Periodic minorants for the fluxonium potential 0.5φ² − 16 cos φ − 1.6 cos 2φ

A Josephson junction shunted by an inductor, at zero flux, has H = 4n² + V in units of its charging energy, with V = 0.5φ² − 16 cos φ − 1.6 cos 2φ. Here n = −i d/dφ, and φ runs over the whole line. Bound the two lowest levels, E₀ and E₁.

Bounds, including those on π² and E₁ − E₀, are rounded outwards (lower ones down, upper ones up). Gaps come from the printed numbers.

Replacing the cosines by −17.6 leaves an oscillator of frequency √8, so E₀ ≥ −16.19 and E₁ ≥ −13.36. To do better, take a whole number M, put z = cos(φ/M), and keep the first J of the positive terms in φ² = M²[2(1 − z) + (1/3)(1 − z)² + (4/45)(1 − z)³ + …], for |φ| ≤ πM. Neumann cuts at ±πM only lower the levels, so in each parity the lesser of the inner level and the least V outside is a lower bound. With M = 3, V > 26.5 outside, as π² > 9.8, and J = 1 gives V ≥ −51.2z⁶ + 76.8z⁴ − 64z³ − 28.8z² + 39z + 10.6 inside. The inner problem's lowest even and odd states ψ have the sign of a factor G, so μₜ = ∫zᵗGψ dφ are moments of a positive measure (Handy and Bessis). Write (H − E)Gh(z) = GR, with primes for d/dz. Then ∫GRψ dφ = 0 is their recursion.
For E₀, with G = 1 and μ₀ = 1:
  R = ((4/9)z² − 4/9)h″ + (4/9)zh′ + (−51.2z⁶ + 76.8z⁴ − 64z³ − 28.8z² + 39z + 10.6 − E)h
  −51.2μₜ₊₆ + 76.8μₜ₊₄ − 64μₜ₊₃ − 28.8μₜ₊₂ + 39μₜ₊₁ + [(1/45)(20t² + 477) − E]μₜ − (4/9)t(t − 1)μₜ₋₂ = 0
  μ₆ = (53 − 5E + 195μ₁ − 144μ₂ − 320μ₃ + 384μ₄)/256
  μ₇ = (497μ₁ − 45Eμ₁ + 1755μ₂ − 1296μ₃ − 2880μ₄ + 3456μ₅)/2304
  μ₈ = (1351 − 135E + 5265μ₁ − 2774μ₂ − 90Eμ₂ − 5130μ₃ + 7776μ₄ − 5760μ₅)/4608
At E = −11.8,
  h = z⁶ − 3z⁵ + 3.6z⁴ − 2.5z³ + 1.44z² − 0.7z + 0.16612
  h′ = 6z⁵ − 15z⁴ + 14.4z³ − 7.5z² + 2.88z − 0.7
  h″ = 30z⁴ − 60z³ + 43.2z² − 15z + 2.88
  R = −51.2z¹² + 153.6z¹¹ − 107.52z¹⁰ − 166.4z⁹ + 365.952z⁸ − 261.16z⁷ + 79.806656z⁶ − (2554/75)z⁵ + (1077439/93750)z⁴ + (247078/9375)z³ − 16.468256z² − (640297/225000)z + 2.441088
R is positive for −1 < z < 1, with minimum 2.3×10⁻⁵ at z ≈ 0.920. As h > 0 too, the local energy E + R/h exceeds E, and E₀ > −11.8 (Barta).
For E₁, with G = sin(φ/6) and μ₀ = 1:
  R = ((4/9)z² − 4/9)h″ + ((8/9)z + 4/9)h′ + (−51.2z⁶ + 76.8z⁴ − 64z³ − 28.8z² + 39z + 482/45 − E)h
  −51.2μₜ₊₆ + 76.8μₜ₊₄ − 64μₜ₊₃ − 28.8μₜ₊₂ + 39μₜ₊₁ + [(2/45)(10t² + 10t + 241) − E]μₜ + (4/9)tμₜ₋₁ − (4/9)t(t − 1)μₜ₋₂ = 0
  μ₆ = (482 − 45E + 1755μ₁ − 1296μ₂ − 2880μ₃ + 3456μ₄)/2304
  μ₇ = (20 + 522μ₁ − 45Eμ₁ + 1755μ₂ − 1296μ₃ − 2880μ₄ + 3456μ₅)/2304
  μ₈ = (1366 − 135E + 5345μ₁ − 2684μ₂ − 90Eμ₂ − 5130μ₃ + 7776μ₄ − 5760μ₅)/4608
At E = −1,
  h = z⁸ − 2z⁷ + 0.2z⁶ + 2.2z⁵ − 1.63z⁴ − 0.2z³ + 0.77z² − 0.4045z + 0.0818
  h′ = 8z⁷ − 14z⁶ + 1.2z⁵ + 11z⁴ − 6.52z³ − 0.6z² + 1.54z − 0.4045
  h″ = 56z⁶ − 84z⁵ + 6z⁴ + 44z³ − 19.56z² − 1.2z + 1.54
  R = −51.2z¹⁴ + 102.4z¹³ + 66.56z¹² − 330.24z¹¹ + 198.016z¹⁰ + 263z⁹ − (388639/1125)z⁸ − (87379/5625)z⁷ + (4934708/28125)z⁶ − (1016801/22500)z⁵ − (3280673/112500)z⁴ + (238099/22500)z³ + (614797/450000)z² − (12397/18000)z + 7031/75000
R is positive for −1 < z < 1, with minimum 6.1×10⁻⁴ at z ≈ 0.885. Also h > 0, so E₁ > −1.

The table has the best bounds found for other M and J too, each with an exactly checked h. Diagonalization guides the choice of M, E and the highest moment, and the times leave out the lower orders run first. The gap is from E₀'s lower bound to its best upper bound, which is given below, relative to E₁ − E₀ ≈ 11.8.

M | J | highest moment in either parity | E₀ ≥ | E₁ ≥ | gap | seconds
3 | 1 | 32 | −11.2097 | 0.583 | 1.4×10⁻⁴ | 1
3 | 2 | 32 | −11.208057 | 0.59443 | 3.9×10⁻⁶ | 1
4 | 1 | 40 | −11.20896 | 0.5887 | 8.0×10⁻⁵ | 2
4 | 3 | 40 | −11.20801140 | 0.594913 | 4.7×10⁻⁸ | 2
5 | 4 | 48 | −11.20801097 | 0.5949204 | 1.0×10⁻⁸ | 5
6 | 8 | 56 | −11.2080135 | 0.5949219 | 2.2×10⁻⁷ | 8

For M = 4 and J = 3 the potential is (−9216z⁸ + 18432z⁶ − 17280z⁴ − 32z³ + 8280z² − 1056z + 80)/45. Moments up to z⁸, z¹², z¹⁶, z²⁰, z²⁴, z³² and z⁴⁰ give E₀ ≥ −17.7, −12.4, −11.44, −11.241, −11.2117, −11.208041 and −11.20801140.

From above, a Gaussian of variance v, and φ times it, have the energies
  1/v + 0.5v − 16 exp(−0.5v) − 1.6 exp(−2v)
  3/v + 1.5v − 16(1 − v) exp(−0.5v) − 1.6(1 − 4v) exp(−2v)

oscillator states of each parity | v | E₀ ≤ | E₁ ≤
1 | 0.3 | −11.166 | 0.99
4 | 0.3 | −11.20790 | 0.5984
12 | 0.4 | −11.20801085 | 0.5949249
45 | 0.6 | −11.20801085 | 0.5949243

So the best bounds put the transition energy E₁ − E₀ in [11.80293275, 11.80293527].